Ising triangular-lattice fragment of six spins with a mode that reaches three spins

With Pauli matrices X, Y, Z, and no cut-off on the quanta, whose energy is the unit,
H = h + a†a + gV(a + a†), g = 0.3,
h = X₁ + X₂ + X₃ + X₄ + X₅ + X₆ + Z₁Z₂ + Z₂Z₃ + Z₂Z₄ + Z₂Z₅ + Z₃Z₄ + Z₄Z₅ + Z₄Z₆,
V = Z₁ + Z₄ + Z₅.
Enclose the lowest energy E.

Bounds are rounded outwards (lower ones down, upper ones up). Gaps come from the printed numbers.

h has the lowest level −7.385. With |A|² = A†A, dropping |a + gV|² leaves h − 0.09V² ≥ −7.634, where
V² = 3 + 2(Z₁Z₄ + Z₁Z₅ + Z₄Z₅).
The bound ignores the commutators
C = [h, V] = −2i(Y₁ + Y₄ + Y₅),
D = [V, C] = −4(X₁ + X₄ + X₅),
C†C = 12 + 8(Y₁Y₄ + Y₁Y₅ + Y₄Y₅).

Eigenstates have ⟨[H, Va]⟩ = ⟨(C − V)a − gV²⟩ = 0. Adding cg times this and its adjoint turns the square into |a + g(1 − c)V − gcC|², and leaves h − g²[(1 + c²)V² − c(1 − c)D + c²C†C]. Its lowest level, a lower bound on E for any c, is at least −7.569 at c = 0.1, −7.554 at 0.15, −7.551 at 0.2, −7.558 at 0.25 and −7.578 at 0.3 (near the best of eleven values tried, 30 ms in all). For c = 0.2 the operator is
h − 0.0936V² + 0.0144D − 0.0036C†C = −0.324 + 0.9424(X₁ + X₄ + X₅) + X₂ + X₃ + X₆ + Z₁Z₂ + Z₂Z₃ + Z₂Z₄ + Z₂Z₅ + Z₃Z₄ + Z₄Z₆ − 0.0288(Y₁Y₄ + Y₁Y₅ + Y₄Y₅) − 0.1872(Z₁Z₄ + Z₁Z₅) + 0.8128Z₄Z₅.

The adiabatic bound works with the coordinate q = (a + a†)/2 instead. The zero-point energy of an oscillator of frequency κ gives a†a ≥ (1 − κ²)q² − (1 − κ)/2, and what is left can be minimized at each q. The lowest level of h + 0.6qV is concave in q, so it lies above its chords, and its slope is at most 1.8 in size. At q = 0, ±0.2, …, ±1.2 it is at least −7.386, −7.413, −7.489, −7.606, −7.757, −7.936, −8.141. With κ = 0.65 the worst piece is −7.255 − 0.585q + 0.5775q² − 0.175, at q ≈ 0.506, so E ≥ −7.579. A finer and wider grid gives −7.574 at κ = 0.65, and a coherent state at q = 0 gives E ≤ −7.385.

Ritz gives −7.473 with 1 quantum, −7.4869 with 2 and −7.489234 with 4. From below, E ≥ x if every 64×64 pivot Fₙ = h + n − x − (n + 1)g²VFₙ₊₁⁻¹V is positive, where a completed square shows Fₙ ≥ n/2 for large n. With that and Ritz at 16 quanta, E is in [−7.4892657, −7.4892656] (0.1 s). Relative to the shift from h's level (≈ 0.104) the gaps are 139% (square), 59% (commutator) and 81% (adiabatic).

uncertified means | h | V² | D | C†C
lowest level at c = 0 | −7.35 | 3.11 | 9.72 | 12.29
at c = 0.2 | −7.36 | 3.07 | 9.59 | 12.46
Ritz state, with ⟨a†a⟩ ≈ 0.069 | −7.31 | 2.89 | 9.35 | 13.42

As g varies, with the lower bounds on the left:
g | square | commutator (c) | adiabatic (κ) | E | coherent state
0.075 | −7.400 | −7.395 (0.2) | −7.399 (0.98) | [−7.391, −7.390] | −7.385
0.15 | −7.442 | −7.422 (0.2) | −7.431 (0.92) | [−7.409, −7.408] | −7.385
0.225 | −7.518 | −7.472 (0.2) | −7.488 (0.8) | [−7.440, −7.439] | −7.385
0.3 | −7.634 | −7.551 (0.2) | −7.574 (0.65) | [−7.490, −7.489] | −7.385
0.45 | −8.050 | −7.869 (0.2) | −7.928 (0.25) | [−7.709, −7.708] | −7.500
0.6 | −8.891 | −8.679 (0.15) | −8.922 (0.1) | [−8.499, −8.498] | −8.443